Free energy of the five-colouring problem on the square lattice with two types of bond

The infinite square lattice has a site at each integer (x,y). Sites that differ by (1,0) share a bond of type 1, and those that differ by (0,1) share a bond of type 2. Each site has one of the colours a, b, c, d, e, and δᵢⱼ is 1 for equal colours and 0 otherwise. The Boltzmann weight has a factor (1 − δᵢⱼ) for each bond of type 1 and (1/3)^δᵢⱼ for each bond of type 2. Bound κ = lim Z^(1/N), where Z sums these weights on a rectangle of N sites with free boundaries. The free energy per site is −kT ln κ.

Bounds are rounded outwards (lower ones down, upper ones up). Gaps and percentages come from the printed numbers.

Let λₙ and μₙ be the growth factors of Z per row on an open strip and on a cylinder, with rows of n sites along y. Building Z column by column instead uses a matrix S that is symmetric, because the weights are mirror symmetric. Rayleigh's principle for S, with half of a strip as trial vector, gives κ^(n−m) ≥ λₙ/λₘ for odd m < n, and tr Sⁿ gives κⁿ ≤ μₙ for even n (Calkin–Wilf).

Each growth factor is the top eigenvalue of a transfer matrix T. Rows equivalent under spatial symmetry or any permutation of the states form one class. Entry (i, j) sums the weights of all rows of class j that can follow one of class i. Rows that are forbidden, or that nothing can follow, are left out.

Strip of 1, on a alone: λ₁ = 4.
Strip of 2, on aa, ab: 3T = [4 36; 3 39], so λ₂ = (43 + √1657)/6 ≈ 13.951.
Cylinder of 2, joined both ways round, on aa, ab: 9T = [4 108; 3 117], so μ₂ = (121 + √14065)/18 ≈ 13.311.
Strip of 3, on aaa, aab, aba, abc: 9T = [4 72 108 216; 3 66 81 270; 3 54 117 270; 2 60 90 288] maps (18, 19, 20, 20) to (7920, 8328, 8820, 8736), so 8736/20 ≤ 9λ₃ ≤ 8820/20. Numerically, λ₃ ≈ 48.659.
Cylinder of 3, on aaa, aab, abc: 27T = [4 324 648; 3 279 810; 2 270 864] maps (41, 46, 48) to (46172, 51837, 53974), so 53974/48 ≤ 27μ₃ ≤ 51837/46. Numerically, μ₃ ≈ 41.668.
Cylinder of 4, on aaaa, aaab, aabb, aabc, abab, abac, abcd: 81T = [4 432 216 2592 972 3888 1944; 3 360 162 2592 729 3888 3402; 3 324 171 2754 486 3402 3888; 2 288 153 2754 567 3726 4050; 3 324 108 2268 1053 4860 3888; 2 288 126 2484 810 4536 4050; 1 252 144 2700 648 4050 4293] maps (36, 40, 39, 41, 45, 44, 43) to (430524, 477261, 471393, 494082, 538677, 528534, 518391), so 477261/40 ≤ 81μ₄ ≤ 471393/39. Numerically, μ₄ ≈ 148.54.

Each eigenvalue lies between a Rayleigh quotient and the largest ratio (Tv)ᵢ/vᵢ of a positive vector (Collatz–Wielandt), and what follows uses those enclosures unrounded, or the exact values. The table takes the best m, and gives the least gap so far in ln κ over the estimated entropy, Δ ≈ 1.33 per site. The time at n = 5 includes finding μ₅.
n | m | κ ≥ | κ ≤ | gap/Δ | time
2 | 1 | 3.4877 | 3.6485 | 3.4% | <0.01 s
3 | 1 | 3.4877 | – | 3.4% | <0.01 s
4 | 3 | 3.4878 | 3.4911 | 0.071% | 0.02 s
5 | 3 | 3.4878 | – | 0.071% | 0.1 s
6 | 5 | 3.48781 | 3.48793 | 0.0026% | 0.6 s
7 | 5 | 3.48781 | – | 0.0026% | 0.7 s
8 | 7 | 3.4878184 | 3.4878228 | 9.5×10⁻⁵% | 20 s

Parity matters here: μ₃^(1/3) = 3.467 is below κ. Strips and cylinders with rows along x give 3.487 ≤ κ ≤ 3.504 up to n = 4.

Altogether 1.2492764 ≤ ln κ ≤ 1.2492778. Averaging each interaction independently, like Pauling, gives κ ≈ 5 × 13/15 × 4/5 = 3.4667, whose logarithm lies 0.46% of Δ below the lower bound.